The total spin of the ground state of a Heisenberg magnet on a graph of five sites and seven bonds

Site i has spin sᵢ and spin vector Sᵢ (ħ = 1). How large can the total spin of a ground state be, and how much does a larger spin cost?
  (a) H = S₁·S₂ + S₁·S₃ + S₁·S₄ + S₂·S₃ + S₂·S₄ + S₃·S₄ + S₄·S₅, with spin 5/2 on sites 1, 2, 3 and 4; 1/2 on site 5
  (b) H = S₁·S₂ + S₁·S₃ + S₁·S₄ + S₂·S₃ + S₂·S₄ + S₃·S₄ + S₄·S₅, with all spins 3/2
  (c) H = 4S₁·S₂ + 4S₁·S₃ + 4S₁·S₄ + 4S₂·S₃ + 4S₂·S₄ + 4S₃·S₄ + S₄·S₅, with all spins 3/2
  (d) H = 3S₁·S₂ + 3S₁·S₃ + S₁·S₄ + 3S₂·S₃ + S₂·S₄ + S₃·S₄ + S₄·S₅, with spin 1/2 on sites 1, 2, 3 and 5; 3/2 on site 4

Bounds are rounded outwards (lower ones down, upper ones up). Percentages come from the rounded numbers as printed.

(a) First take the state with
  S₁ + S₅ (spin 3) and S₄ coupled to spin 1/2 up, with scalar product −10 and ⟨S₁ᶻ⟩ = 10/9, ⟨S₄ᶻ⟩ = −5/6, ⟨S₅ᶻ⟩ = 2/9
  the singlet S₂·S₃ = −35/4
In a group of sites at its largest spin p, Sᵢ acts as sᵢ/p times the group's spin, and an inner bond gives sᵢsⱼ. The moments follow from a rule: if spins p and q are coupled to total spin S with Sᶻ = S, the first has the mean z component [S(S+1) + p(p+1) − q(q+1)]/(2S + 2). A bond between separate factors of the state gives ⟨Sᵢᶻ⟩⟨Sⱼᶻ⟩. This gives ⟨H⟩ = −25/3 − 35/4 − 5/3 = −75/4 = −18.75.

If the spins of two groups of sites add up to p ≥ q, the scalar product of their spin vectors is at least −q(p + 1). Over all pairs of a group with total spin S, Σ Sᵢ·Sⱼ = [S(S+1) − Σ sᵢ(sᵢ+1)]/2. When a block's field μ equals one of its allowed values of S, S(S+1)/2 − μS is least there. A multiplet of spin 3/2 or more has a member with Σᵢ Sᵢᶻ ≥ 3/2. On it, write H as the sum of the left sides in
  −S₅ᶻ ≥ −1/2
  S₄·S₅ ≥ −(1/2)·(7/2) = −7/4
  S₁·S₂ + S₁·S₃ + S₁·S₄ + S₂·S₃ + S₂·S₄ + S₃·S₄ − (S₁ + S₂ + S₃ + S₄)ᶻ ≥ (2 − 4·(35/4))/2 − 1 = −35/2
  Σᵢ Sᵢᶻ ≥ 3/2
The shared terms add up: −1 + 1 = 0 for S₅ᶻ, S₁ᶻ, S₂ᶻ, S₃ᶻ, S₄ᶻ. So its energy is at least −73/4 = −18.25.

Every ground state therefore has spin 1/2, and reaching spin 3/2 costs at least −73/4 + 75/4 = 1/2 = 0.5. Numerically (uncertified) the two energies are −18.750 and −17.750, so that is 50% of the true cost.

(b) First take the state with
  S₁ + S₅ (spin 3) and S₄ coupled to spin 3/2 up, with scalar product −6 and ⟨S₁ᶻ⟩ = ⟨S₅ᶻ⟩ = 6/5, ⟨S₄ᶻ⟩ = −9/10
  the singlet S₂·S₃ = −15/4
This gives ⟨H⟩ = −3 − 15/4 − 3 = −39/4 = −9.75.

A multiplet of spin 7/2 or more has a member with Σᵢ Sᵢᶻ ≥ 7/2. On it, write H as the sum of the left sides in
  2(−S₅ᶻ) ≥ −3
  S₄·S₅ ≥ −(3/2)·(5/2) = −15/4
  S₁·S₂ + S₁·S₃ + S₁·S₄ + S₂·S₃ + S₂·S₄ + S₃·S₄ − 2(S₁ + S₂ + S₃ + S₄)ᶻ ≥ (6 − 4·(15/4))/2 − 4 = −17/2
  2Σᵢ Sᵢᶻ ≥ 7
Here −2 + 2 = 0 for S₅ᶻ; −1·2 + 2 = 0 for S₁ᶻ, S₂ᶻ, S₃ᶻ, S₄ᶻ. So its energy is at least −33/4 = −8.25.

Every ground state therefore has spin at most 5/2, and reaching spin 7/2 costs at least −33/4 + 39/4 = 3/2 = 1.5. Numerically the two energies are −9.750 and −6.750, so that is 50% of the true cost.

(c) First take the state with
  the singlets S₁·S₂ = S₃·S₄ = −15/4
  S₅ᶻ = 3/2
This gives ⟨H⟩ = 4·(−15/4) + 4·(−15/4) = −30.

A multiplet of spin 5/2 or more has a member with Σᵢ Sᵢᶻ ≥ 5/2. On it, write H as the sum of the left sides in
  4(−S₅ᶻ) ≥ −6
  S₄·S₅ ≥ −15/4
  4[S₁·S₂ + S₁·S₃ + S₁·S₄ + S₂·S₃ + S₂·S₄ + S₃·S₄ − (S₁ + S₂ + S₃ + S₄)ᶻ] ≥ 4[(2 − 4·(15/4))/2 − 1] = −30
  4Σᵢ Sᵢᶻ ≥ 10
Here −4 + 4 = 0 for S₅ᶻ, S₁ᶻ, S₂ᶻ, S₃ᶻ, S₄ᶻ. So its energy is at least −119/4 = −29.75.

Every ground state therefore has spin at most 3/2, and reaching spin 5/2 costs at least −119/4 + 30 = 1/4 = 0.25. Numerically the two energies are −31.074 and −27.566, so that is 7.1% of the true cost.

(d) First take the state with
  S₁ + S₅ (spin 1) and S₄ coupled to spin 1/2 up, with scalar product −5/2 and ⟨S₁ᶻ⟩ = ⟨S₅ᶻ⟩ = −1/6, ⟨S₄ᶻ⟩ = 5/6
  the singlet S₂·S₃ = −3/4
This gives ⟨H⟩ = −5/4 + 3·(−3/4) − 5/4 = −19/4 = −4.75.

Two groups of sites whose spins add up to p and q have, at total spin S, a scalar product of at least [S(S+1) − p(p+1) − q(q+1)]/2. A multiplet of spin 3/2 or more has a member with Σᵢ Sᵢᶻ ≥ 3/2. On it, write H as the sum of the left sides in
  (2/3)(−S₅ᶻ) ≥ −1/3
  (1/3)[S₄·(S₁ + S₅) − (3/2)(S₁ + S₄ + S₅)ᶻ] ≥ (1/3)[(15/4 − 15/4 − 2)/2 − 9/4] = −13/12
  (1/3)[S₄·(S₂ + S₅) − (3/2)(S₂ + S₄ + S₅)ᶻ] ≥ −13/12
  (1/3)[S₄·(S₃ + S₅) − (3/2)(S₃ + S₄ + S₅)ᶻ] ≥ −13/12
  (5/3)[S₁·S₂ + S₁·S₃ + S₂·S₃] ≥ (5/3)(3/4 − 3·(3/4))/2 = −5/4
  (2/3)[S₁·S₂ + S₁·S₃ + S₂·S₃ − (3/2)(S₁ + S₂ + S₃)ᶻ] ≥ (2/3)[(15/4 − 3·(3/4))/2 − 9/4] = −1
  (2/3)[S₁·S₂ + S₁·S₃ + S₁·S₄ + S₂·S₃ + S₂·S₄ + S₃·S₄ − (S₁ + S₂ + S₃ + S₄)ᶻ] ≥ (2/3)[(2 − 3·(3/4) − 15/4)/2 − 1] = −2
  (13/6)Σᵢ Sᵢᶻ ≥ 13/4
Here −2/3 − (1/3)·(3/2) − (1/3)·(3/2) − (1/3)·(3/2) + 13/6 = 0 for S₅ᶻ; 1/3 + 2/3 = 1 for S₁·S₄, S₂·S₄, S₃·S₄; 1/3 + 1/3 + 1/3 = 1 for S₄·S₅; −(1/3)·(3/2) − (1/3)·(3/2) − (1/3)·(3/2) − 2/3 + 13/6 = 0 for S₄ᶻ; −(1/3)·(3/2) − (2/3)·(3/2) − 2/3 + 13/6 = 0 for S₁ᶻ, S₂ᶻ, S₃ᶻ; 5/3 + 2/3 + 2/3 = 3 for S₁·S₂, S₁·S₃, S₂·S₃. So its energy is at least −55/12 ≥ −4.5834.

Every ground state therefore has spin 1/2, and reaching spin 3/2 costs at least −55/12 + 19/4 = 1/6 ≥ 0.1666. Numerically the two energies are −4.750 and −3.250, so that is 11% of the true cost.